Relaxation rate of a kinetically constrained three-state chain

In equilibrium the sites of an infinite chain independently hold 0, 1 or 2, with probabilities 1/2, 1/4 and 1/4. Site i is redrawn at rate 1 in the surroundings 0·1, 1·0, 1·1, 2·0, 2·1, 2·2 (the dot is site i), and is frozen otherwise. Bound the generator's gap Δ.

All bounds are rounded outwards (lower ones down, upper ones up). The percentage width comes from the printed bounds.

Minus the generator is H = Σhᵢ, where hᵢ = g(1 − average over site i), and the rate g depends on the context, which is written with a dot for that site. A site with 1 on its right is always mobile, so that string can spread to free any site, and only constants are invariant.

On 2 free sites (in parentheses) between fixed ones, the slowest blocks of H are
0(00,01,02,10,11,12,20,21,22)1 (and 1 more with this spectrum): [[2,−1,−1,0,0,0,0,0,0], [−2,5,−1,0,−1,0,0,−1,0], [−2,−1,3,0,0,0,0,0,0], [0,0,0,2,−1,−1,0,0,0], [0,−2,0,−2,6,−1,0,−1,0], [0,0,0,−2,−1,3,0,0,0], [0,0,0,0,0,0,2,−1,−1], [0,−2,0,0,−1,0,−2,6,−1], [0,0,0,0,0,0,−2,−1,3]]/4, characteristic polynomial x(x − 1)⁴(4x² − 8x + 1)², eigenvalues 0, (2 − √3)/2 (×2), 1 (×4), (2 + √3)/2 (×2)
0(01,10,11,12,20,21,22)0: [[2,0,−1,0,0,−1,0], [0,2,−1,−1,0,0,0], [−2,−2,6,−1,0,−1,0], [0,−2,−1,3,0,0,0], [0,0,0,0,2,−1,−1], [−2,0,−1,0,−2,6,−1], [0,0,0,0,−2,−1,3]]/4, characteristic polynomial x(x − 1)²(8x² − 16x + 5)(4x² − 8x + 1), eigenvalues 0, (2 − √3)/2, (4 − √6)/4, 1 (×2), (4 + √6)/4, …

Upper bounds. A test function Σₓe^(ikx)uₓ gives Δ ≤ f/S, its Dirichlet form over its variance, per site. Below, [w] is 1 where the string w occurs and 0 elsewhere. For u = [000] at k = 0, f sums probability × rate × |change|² over one direction of each move that contributes: 00(1→0)1 1/64 × 1/2 × 1; 00(2→0)1 1/64 × 1/2 × 1; 1(1→0)00 1/64 × 1/2 × 1; 1(2→0)00 1/64 × 1/2 × 1; 2(1→0)00 1/64 × 1/2 × 1; 2(2→0)00 1/64 × 1/2 × 1. S is the Fourier sum of the covariances at all distances. The best few distinct bounds from each length of string, with k the best multiple of π/2 or π/3 for each u:
u | mean | covariance at distance 0, 1, … | k | S | f | Δ ≤
[0] | 1/2 | 1/4 | 0 | 1/4 | 9/64 | 9/16
[00] | 1/4 | 3/16, 1/16 | 0 | 5/16 | 3/32 | 3/10
[02] | 1/8 | 7/64, −1/64 | π | 9/64 | 5/128 | 5/18
[000] | 1/8 | 7/64, 3/64, 1/64 | 0 | 15/64 | 3/64 | 1/5
[002] | 1/16 | 15/256, −1/256, −1/256 | π/2 | 17/256 | 7/256 | 7/17
Optimizing u on 1, 2, 3, 4, 5 sites (2, 6, 18, 54, 162 parameters, 0.1 s) gives Δ ≤ 9/16, 0.215, 0.126, 0.109, 0.0871 at k = 0, 13π/24, 25π/48, 0, 0.

Lower bounds. Let εₘ be the least nonzero level of m consecutive terms with the worst fixed boundary. Terms more than 1 apart commute, so their products are ≥ 0, and ‖h‖ ≤ 1. Squaring the block and adding its translates, as Knabe did, then gives Δ ≥ (mεₘ − 1)/(m − 1), which no length below makes positive. More flexibly, a semidefinite program makes Σᵢⱼhᵢhⱼ/(m − |i − j|) − γΣhᵢ/m + Y⊗1 − 1⊗Y ≥ 0 on the block, where Y acts on the excited states of m − 1 terms, within each class of strings that they connect. Over all translates Y cancels and only distant products are missing, so H² ≥ γH and Δ ≥ γ.
m | largest matrix | εₘ ≥ | that boundary | unknowns in Y | γ | seconds
2 | 9 | 0.1339 | 0…1 | 18 | fails (≈ −0.64) | 0.03
3 | 27 | 0.0281 | 1…2 | 260 | fails (≈ −0.066) | 0.08
4 | 81 | 0.0259 | 0…2 | 3009 | 0.00354 | 8
5 | 243 | 0.0215 | 0…1 | – | not run | 0.3

What mattered at m = 4. Each version of that inequality is limited by a worst block state (uncertified), whose products at distance 0, 1, … add up to about the best γ, in units of its energy. With Y = 0 it has 3, 27, 47, 23% of its energy on successive terms, whereas Y forces equal shares.
version | % of its energy in the leading contexts | products by distance | γ
Y = 0 | 0·1: 40, 2·2: 33, 2·1: 13, 1·1: 9, the rest: 5 | 1.000, −1.315, 0.034, 0.002 | none
no products beyond distance 1 | 0·1: 66, 1·1: 14, 1·0: 14, 2·0: 4, the rest: 2 | 1.000, −1.198 | none
full | 0·1: 74, 1·0: 11, 1·1: 10, 2·0: 3, the rest: 2 | 1.0000, −1.1381, 0.1333, 0.0084 | 0.00354

So 0.00354 ≤ Δ ≤ 0.0871, a width of 96% of the upper bound.